Raising a lower bound with T1 and T2 operators, a few at a time: the π electrons of isoxazole with its C2–H7 bond stretched to 2.25 Å

Isoxazole (C₃H₃NO, SMILES c1cnoc1, with its heavy atoms numbered from the left), with its C2–H7 bond stretched from 1.07 to 2.25 Å. Bond lengths in Å: C2–N 1.30; C1–C5 1.36. We keep 6 electrons in 5 atom-centred combinations of RHF/6-31G orbitals, and freeze the other 30. They are 1 = p(C1), 2 = p(C2), 3 = p(N), 4 = p(O), 5 = p(C5).

Let a_p and b_p remove an up and a down electron from orbital p, and E_pq = a_p†a_q + b_p†b_q. Then H = Σ h_pq E_pq + ½ Σ (pq|rs) (E_pq E_rs − δ_qr E_ps) is defined by these rounded integrals, with h_pq = h_qp and (pq|rs) = (qp|rs) = (rs|pq). Any others are set to zero. That can drop small repulsion integrals. With that and the rounding, this H is only a model of the active space. Energies are in millihartree.
h11 = −1725, h22 = −1778, h33 = −2047, h44 = −2428, h55 = −1860, h12 = −125, h13 = −3, h14 = −6, h15 = −130, h23 = −141, h24 = −9, h25 = −9, h34 = −104, h35 = −16, h45 = −122
(11|11) = 626, (11|22) = 318, (11|33) = 219, (11|44) = 223, (11|55) = 328, (22|22) = 636, (22|33) = 346, (22|44) = 230, (22|55) = 222, (33|33) = 741, (33|44) = 349, (33|55) = 224, (44|44) = 825, (44|55) = 343, (55|55) = 634
(12|12) = 4, (15|15) = 5, (23|23) = 5, (34|34) = 3, (45|45) = 3
(11|12) = −7, (11|13) = 3, (11|14) = 4, (11|15) = −10, (11|23) = −3, (11|25) = 2, (11|45) = −2, (22|12) = −7, (22|13) = 2, (22|14) = 2, (22|15) = −2, (22|23) = −9, (22|24) = 2, (22|25) = 2, (22|35) = 2, (33|12) = −3, (33|13) = 5, (33|14) = 2, (33|23) = −13, (33|24) = 2, (33|34) = −7, (33|35) = 5, (44|13) = 2, (44|14) = 6, (44|15) = −4, (44|23) = −2, (44|34) = −11, (44|35) = 3, (44|45) = −10, (55|15) = −10, (55|35) = 3, (55|45) = −4

E₀ is the lowest energy of this finite-basis H for N↑ = 3 up and N↓ = 3 down electrons. Write u_p = a_p†a_p and d_p = b_p†b_p for the occupations. ⟨H⟩ is linear in the moments, the expectation values of normal-ordered products, which make up the reduced density matrices (RDMs). As H is real, we can take the state to be real, so that a product and its adjoint have the same moment. We also average every state over exchanging up and down, so that ⟨d1⟩ = ⟨u1⟩ and so on. Minimizing ⟨H⟩ over all values of the moments that meet a chosen set of necessary conditions is a semidefinite program, and gives a lower bound (the variational 2-RDM method, or bootstrap).

The N-representability conditions that we impose are:
- Sum rules: ⟨(N↑ − 3)X⟩ = ⟨(N↓ − 3)X⟩ = 0, where X is 1, a_p†a_q or b_p†b_q.
- The square O†O has ⟨O†O⟩ ≥ 0 for every real combination O of the operators in a chosen basis, so that their moment matrix ⟨A†B⟩ is positive semidefinite. It has a block for each way of changing N↑ and N↓, up to exchanging them: a†a (with b†b and 1), a†b, aa, ba, a†a†, a†b†, a and a†. Complete blocks give the P (pair), Q (hole pair) and G (particle–hole) conditions.

For a cubic operator O, the three-body terms cancel in the anticommutator {O†, O} = O†O + OO†, which we take as its square. So ⟨{O†, O}⟩ ≥ 0 is one more condition on the same moments (Erdahl). Cubic operators in the basis get blocks of their own, with entries ⟨{A†, B}⟩. The blocks are a†aa (with b†ba) and b†aa, which if complete give the T2 condition, and aaa and baa, which give T1. As in the T2′ condition, block a†aa can also take linear operators L′ and L″, through ⟨(O + L′)†(O + L′) + (O + L″)(O + L″)†⟩ ≥ 0.

This H is small enough to diagonalize, so we do that first. To make a trial state, we take the main kets of the exact lowest state, and optimize and round their amplitudes. This trial state, which we don't normalize, gives an upper bound. In its kets, pq creates the singlet pair a_p†b_q† + a_q†b_p†, and pp creates a_p†b_p†.
ψ = 200|15 23 44⟩ + 175|11 23 44⟩ + 158|15 33 44⟩ + 152|11 33 44⟩ + 128|15 22 44⟩ + 128|23 44 55⟩ − 98|22 35 44⟩ + 90|11 33 45⟩ + 87|22 44 55⟩ − 82|11 35 44⟩ + 80|11 22 44⟩ + 80|12 33 44⟩ − 76|13 22 44⟩ − 74|14 33 55⟩ + 72|33 44 55⟩ − 68|24 33 55⟩ − 66|12 35 44⟩ + 66|22 34 55⟩ + 66|25 33 44⟩ − 65|14 23 55⟩ + 64|11 23 45⟩ + 57|12 33 45⟩ − 56|15 24 33⟩ + 44|13 44 55⟩ − 43|11 25 44⟩ − 42|11 24 33⟩ + 39|15 22 34⟩ − 36|14 22 55⟩ + 35|12 44 55⟩ + 35|22 33 45⟩ + 34|12 34 55⟩ − 34|13 22 45⟩ + 30|12 33 55⟩ + 26|11 22 45⟩ + 25|11 34 55⟩ + 23|22 33 44⟩ + 22|11 22 34⟩ + 22|11 33 55⟩ + 19|22 33 55⟩ − 16|11 25 34⟩ + 15|14 22 33⟩ + 14|11 23 55⟩ − 14|13 22 55⟩ − 13|11 25 33⟩ + 10|11 24 55⟩ + 10|15 22 33⟩ + 8|11 44 55⟩ + 5|11 22 35⟩ + 4|11 22 55⟩
Its energy is U ≈ −8027.502, and its correlation energy, counted from the determinant of its most occupied natural orbitals, is 61. The orbitals hold 1.09, 0.98, 1.18, 1.75 and 1.00 electrons. By the gap we mean U minus the lower bound, and by a gain or loss a rise or fall of the lower bound. We also use E₀ to judge our progress and decide when to stop.

We start with every linear and quadratic operator in the basis. The bound is then −8031.51.

At each step we look for single operators or small groups that would rule out the current minimizer, and shortlist them, mainly by cheap estimates that use ψ. We try each candidate by solving again, and keep the one that raises the bound most per operator. Those that we show or work through are picked afterwards: the winner, and a sample that favours large gains and violations. Choices are made before rounding, and ties or very near ties are broken arbitrarily. Gains, losses and computed bounds follow from the rounded gaps, so a very small gain or loss shows as zero. Moments, matrix entries, weights and other diagnostics are each rounded from unrounded values, so they can disagree in the last digits, or show as zero when small. Numbers are computed in floating point unless they are called proved. Proved bounds are rounded outwards, and the windows between them come from the printed numbers, as do percentages. By the minimizer we mean the optimal moments, taken near their analytic centre if they aren't unique.

Step 1. The gap is 4.01.
We find no single operator or small group that rules out the minimizer.
A larger group can help where its members can't. So when progress is slow, we may also add many of a block's operators at once, and repeatedly drop those that the certificate needs least. Of the groups along the way that are small enough for one step (never over 14) and keep over 15% of the gain that the pruning starts with, we take the one that gains most per operator. Blocks that are hardly violated or lack fewer than four operators are left out. A dash means that the operators added gain too little to be worth pruning, or that pruning left no such group. In block a†aa the pruning starts from only 64 of the missing operators.
block | lowest eigenvalue if complete | missing operators | gain from all | group left by pruning | its gain | per operator
a†aa | −0.015 | 185 | 3.96 | – | – | –
b†aa | −0.0072 | 50 | 3.64 | b1†a3a1, b1†a4a1, b1†a5a1, b1†a3a2, b1†a5a2, b1†a5a4, b2†a5a1, b3†a2a1, b3†a4a1, b3†a5a1, b4†a2a1, b5†a2a1, b5†a3a2, b5†a4a2 | 1.04 | 0.074
baa | −0.0070 | 50 | 3.52 | b1a2a1, b2a2a1, b3a2a1, b1a3a1, b5a4a1, b1a5a1, b5a5a1, b1a3a2, b2a3a2, b3a3a2, b1a4a2, b2a5a2, b5a5a2, b5a5a4 | 1.04 | 0.074
We keep b1†a3a1, b1†a4a1, b1†a5a1, b1†a3a2, b1†a5a2, b1†a5a4, b2†a5a1, b3†a2a1, b3†a4a1, b3†a5a1, b4†a2a1, b5†a2a1, b5†a3a2 and b5†a4a2.

The dual solution is a certificate: it writes ⟨H⟩ as the bound plus nonnegative terms, such as weighted squares. A term's slack is its value in ψ, so the slacks add up to the gap and show where the bound, or ψ, falls short. In a tight certificate, an operator's square can therefore have a large weight only if the operator nearly annihilates ψ. A certificate's split into squares isn't unique, so squares that we quote in different places can come from different splits. In tables, O combines the new operators, and perhaps some already in the basis, so that its square has a negative average at the minimizer.

Step 2. The gap is 2.967. We try 29 candidates, and show 1.
add | O | ⟨{O†, O}⟩ | in ψ | gain
b3†a3a1 | (no short one found with round coefficients and a sizeable violation) | – | – | 0.176
We keep b3†a3a1, which takes two electrons from p(C1) and p(N) and puts one into p(N).

Step 3. The gap is 2.791. We try 30 candidates, and show 7.
Slack in each block or other part of the certificate, leaving out any that rounds to zero: a†a 0.77, a†b 0.37, ba 0.21, a†a† 0.19, a†b† 0.73, b†aa 0.52.
Terms with most slack, taking at most one from each block: the square of a2†b2† − 0.62 a5†b5† − 0.55 a1†b1† + 0.43 a1†b4† + … with weight 60 has 0.41; the square of b3†a5a1 − 0.64 b2†a5a1 − 0.59 b1†a5a2 − 0.47 b3†a4a1 + … with weight 130 has 0.33; the square of u1 + d1 + 0.9 u5 − 1.43 + … with weight 52 has 0.28.
Gains from some candidates: b1†a4a2 → 0.065; b2†a3a1, b2†a3a2, b2†a4a2 and b2†a5a3 → 0.469; b2†a4a2 → 0.021; b4†a5a1 → 0.063; b4†a3a2 → 0.078; b4†a5a3 → 0.040; b4†a5a4 → 0.052.
We again add many operators at once and prune them. In block a†aa the pruning starts from only 64 of the missing operators.
block | lowest eigenvalue if complete | missing operators | gain from all | group left by pruning | its gain | per operator
a†aa | −0.010 | 185 | 2.739 | – | – | –
b†aa | −0.0049 | 35 | 2.423 | b2†a3a1, b4†a5a1, b4†a3a2 | 0.401 | 0.134
baa | −0.0051 | 50 | 2.301 | b1a2a1, b2a2a1, b3a2a1, b1a3a1, b1a4a1, b5a4a1, b1a5a1, b5a5a1, b1a3a2, b2a3a2, b3a3a2, b1a4a2, b1a5a2, b2a5a2 | 0.399 | 0.029
We keep b2†a3a1, b4†a5a1 and b4†a3a2.

Step 4. The gap is 2.390. We try 30 candidates, and show 1.
add | O | ⟨{O†, O}⟩ | in ψ | gain
b1†a4a2 | (no short one found with round coefficients and a sizeable violation) | – | – | 0.159
We keep b1†a4a2, which takes two electrons from p(C2) and p(O) and puts one into p(C1).

Step 5. The gap is 2.231. We try 32 candidates, and show 7.
Gains from some candidates: b1†a2a1 → 0.086; b2†a2a1, b3†a4a2, b3†a5a2, b4†a5a2 and b5†a5a1 → 0.455; b2†a3a2, b2†a4a3, b2†a5a3, b3†a3a2 and b5†a3a1 → 0.494; b3†a4a2 → 0.021; b4†a4a2 → 0.054; b4†a5a2 → 0.069; b5†a3a1 → 0.074.
We again add many operators at once and prune them. In block a†aa the pruning starts from only 64 of the missing operators.
block | lowest eigenvalue if complete | missing operators | gain from all | group left by pruning | its gain | per operator
a†aa | −0.010 | 185 | 2.179 | – | – | –
b†aa | −0.0049 | 31 | 1.863 | b2†a3a2, b2†a5a3, b3†a4a2, b3†a5a2, b3†a5a3, b3†a5a4 | 0.651 | 0.109
baa | −0.0050 | 50 | 1.749 | b1a2a1, b2a2a1, b3a2a1, b1a3a1, b1a5a1, b5a5a1, b1a3a2, b2a3a2, b3a3a2, b2a5a2, b1a5a4, b3a5a4, b4a5a4, b5a5a4 | 0.291 | 0.021
We keep b2†a3a2, b2†a5a3, b3†a4a2, b3†a5a2, b3†a5a3 and b3†a5a4.

Step 6. The gap is 1.580. We try 29 candidates, and show 1.
Terms with most slack: the square of b1†a3a2 − 0.9 b2†a5a1 − 0.82 b5†a3a2 + 0.71 b2†a3a1 + … with weight 77 has 0.21; the square of u1 + d1 + 0.83 u2 − 2.37 + … with weight 102 has 0.18.
add | O | ⟨{O†, O}⟩ | in ψ | gain
b1†a2a1 | (no short one found with round coefficients and a sizeable violation) | – | – | 0.106
We keep b1†a2a1, which takes two electrons from p(C1) and p(C2) and puts one into p(C1).

Step 7. The gap is 1.474. We try 29 candidates, and show 1.
add | O | ⟨{O†, O}⟩ | in ψ | gain
b3†a3a2 | (no short one found with round coefficients and a sizeable violation) | – | – | 0.104
We keep b3†a3a2, which takes two electrons from p(C2) and p(N) and puts one into p(N). To see why b3†a3a2 and b2†a3a1 go together, note that b3†a3a2|22 35 44⟩ = b2†a3a1|15 33 44⟩. These kets have amplitudes −98 and 158 in ψ, so they cancel in b3†a3a2 + 0.62 b2†a3a1. Its square averages to 0.037 in ψ, against 0.071 for b3†a3a2 alone. The new certificate has b3†a3a2 in the square of b3†a3a2 − 0.96 b3†a5a1 + 0.84 b2†a3a2 + 0.41 b2†a3a1 + …, with weight 43.

Step 8. The gap is 1.370. We try 28 candidates, and show 1.
Slack by part: a†a 0.55, a†b 0.13, ba 0.10, a†a† 0.04, a†b† 0.20, b†aa 0.35.
add | O | ⟨{O†, O}⟩ | in ψ | gain
b5†a3a1 | (no short one found with round coefficients and a sizeable violation) | – | – | 0.099
We keep b5†a3a1, which takes two electrons from p(C1) and p(N) and puts one into p(C5).

Step 9. The gap is 1.271. We try 27 candidates, and show 1.
add | O | ⟨{O†, O}⟩ | in ψ | gain
b2†a2a1, b4†a3a1, b4†a5a2 | (no short one found with round coefficients and a sizeable violation) | – | – | 0.250
We keep b2†a2a1, b4†a3a1 and b4†a5a2.

Step 10. The gap is 1.021. We try 24 candidates, and show 1.
Slack by part: a†a 0.36, a†b 0.07, ba 0.11, a†a† 0.03, a†b† 0.14, b†aa 0.31.
Terms with most slack: the square of u1 + d1 + 0.7 u2 − 2.3 + … with weight 80 has 0.14; the square of b1†a3a2 − 0.57 b2†a5a1 − 0.39 b3†a5a2 + 0.36 b2†a3a1 + … with weight 132 has 0.12; the square of b1a1 + 0.87 b5a5 − 0.57 b5a1 − 0.57 b1a5 + … with weight 72 has 0.07.
add | O | ⟨{O†, O}⟩ | in ψ | gain
b2†a5a4 | (no short one found with round coefficients and a sizeable violation) | – | – | 0.103
We keep b2†a5a4, which takes two electrons from p(O) and p(C5) and puts one into p(C2). The new certificate has b2†a5a4 in the square of b2†a5a1 − 0.96 b1†a3a2 + 0.62 b3†a5a2 + 0.27 b2†a5a4 + …, with weight 142.

Steps 11 to 13, showing only what we keep:
step | gap | add | O | ⟨{O†, O}⟩ | in ψ | gain
11 | 0.918 | b5†a5a1 | (no short one found with round coefficients and a sizeable violation) | – | – | 0.081
12 | 0.837 | b5†a4a3 | (no short one found with round coefficients and a sizeable violation) | – | – | 0.065
13 | 0.772 | b5†a5a3 | (no short one found with round coefficients and a sizeable violation) | – | – | 0.034

Step 14. The gap is 0.738. We try 16 candidates, and show 7.
Terms with most slack: the square of u1 + d1 + 0.99 u2 − 2.7 + … with weight 56 has 0.12; the square of b2†a5a1 − 0.91 b1†a3a2 + 0.54 b3†a5a2 + 0.38 b1†a5a4 + … with weight 168 has 0.09; the square of b1a1 + 0.84 b5a5 + 0.73 b2a2 − 0.55 b5a1 + … with weight 53 has 0.05.
Gains from some candidates: b1†a4a3 → 0.028; b1†a5a3 → 0.007; b2†a4a2 → 0.013; b2†a5a2 → 0.022; b2†a4a3 → 0.024; b4†a5a4 → 0.023; b5†a5a4 → 0.023.
We again add many operators at once and prune them. In block a†aa the pruning starts from only 64 of the missing operators.
block | lowest eigenvalue if complete | missing operators | gain from all | group left by pruning | its gain | per operator
a†aa | −0.0020 | 185 | 0.686 | – | – | –
b†aa | −0.00084 | 15 | 0.370 | b2†a4a3, b4†a4a2 | 0.058 | 0.029
baa | −0.00088 | 50 | 0.323 | – | – | –
We keep b2†a4a3 and b4†a4a2.

Step 15, showing only what we keep:
step | gap | add | O | ⟨{O†, O}⟩ | in ψ | gain
15 | 0.680 | b3†a4a3 | (no short one found with round coefficients and a sizeable violation) | – | – | 0.052

Step 16. The gap is 0.628. We try 14 candidates, and show 7.
Gains from some candidates: b2†a4a2 → 0.005; b2†a5a2 → 0.017; b4†a4a1 → 0.022; b4†a4a1, b4†a4a3 and b4†a5a3 → 0.062; b4†a4a3 → 0.021; b4†a4a3 and b4†a5a3 → 0.046; b5†a5a2 → 0.014.
We again add many operators at once and prune them. In block a†aa the pruning starts from only 64 of the missing operators.
block | lowest eigenvalue if complete | missing operators | gain from all | group left by pruning | its gain | per operator
a†aa | −0.0015 | 185 | 0.576 | – | – | –
b†aa | −0.00058 | 12 | 0.260 | b1†a4a3, b1†a5a3, b2†a4a1, b2†a4a2, b2†a5a2, b4†a4a1, b4†a5a4, b5†a5a2 | 0.195 | 0.024
baa | −0.00067 | 50 | 0.243 | – | – | –
We keep b1†a4a3, b1†a5a3, b2†a4a1, b2†a4a2, b2†a5a2, b4†a4a1, b4†a5a4 and b5†a5a2.

Steps 17 to 20, showing only what we keep:
step | gap | add | O | ⟨{O†, O}⟩ | in ψ | gain
17 | 0.433 | b4†a4a3 | (no short one found with round coefficients and a sizeable violation) | – | – | 0.023
18 | 0.410 | b5†a5a4 | (no short one found with round coefficients and a sizeable violation) | – | – | 0.022
19 | 0.388 | b4†a5a3 | (no short one found with round coefficients and a sizeable violation) | – | – | 0.012
20 | 0.376 | b5†a4a1 | (no short one found with round coefficients and a sizeable violation) | – | – | 0.008

At step 20 we also tried adding many operators at once and pruning them, but got no better small group. With 50 operators added, the bound is −8027.870 and the gap is 0.368. We stop here to keep the program small.

Gains from completing one block: a†aa → 0.316; aaa → 0.000; baa → 0.124.
Completing every cubic block would leave a gap of 0.051.

The sum-of-squares certificate for the conditions that we chose, rounded to rational numbers and verified in exact arithmetic, proves E₀ ≥ −8027.870. These are some of its main squares:
weight | operator | slack
238 | b5†a3a2 − 0.46 b5†a2a1 − 0.36 b4†a5a4 − 0.33 b5†a4a2 + … | 0.021
228 | b1†a3a2 + 0.38 b2†a3a1 − 0.32 b2†a4a3 − 0.31 b2†a5a1 + … | 0.026
116 | b3†a5a1 − 0.54 b1†a5a4 + 0.46 b3†a2a1 − 0.29 b4†a3a2 + … | 0.025
94 | b4†a4a2 + 0.8 b4†a3a2 + 0.67 b3†a4a2 + 0.56 b5†a3a1 + … | 0.012
60 | b1†a5a2 − 0.71 b2†a3a1 − 0.7 b5†a2a1 − 0.6 b3†a2a1 + … | 0.014
50 | b4†a5a4 + 0.68 b1†a5a1 − 0.62 b3†a3a2 + 0.56 b3†a5a2 + … | 0.005
Note that b5†a3a2|12 33 44⟩ = b5†a2a1|11 23 44⟩. These kets have amplitudes 80 and 175 in ψ, so they cancel in b5†a3a2 − 0.46 b5†a2a1. Its square averages to 0.025 in ψ, against 0.058 for b5†a3a2 alone.
Note that (b3†a5a1)†|12 33 44⟩ = −(b3†a2a1)†|15 33 44⟩. These kets have amplitudes 80 and 158 in ψ, so they cancel in the adjoint of b3†a5a1 + 0.51 b3†a2a1. Its square averages to 0.024 in ψ, against 0.055 for b3†a5a1 alone.
Note that b4†a3a2|12 33 45⟩ = −b5†a3a1|11 33 44⟩. These kets have amplitudes 57 and 152 in ψ, so they cancel in b4†a3a2 + 0.38 b5†a3a1. Its square averages to 0.020 in ψ, against 0.034 for b4†a3a2 alone.

With the trial state, we have proved −8027.870 ≤ E₀ ≤ −8027.501, a window of 0.369, or 0.60% of ψ's correlation energy. Our earlier diagonalization gave E₀ ≈ −8027.545, so the lower bound is off by 0.325 and the upper by 0.044.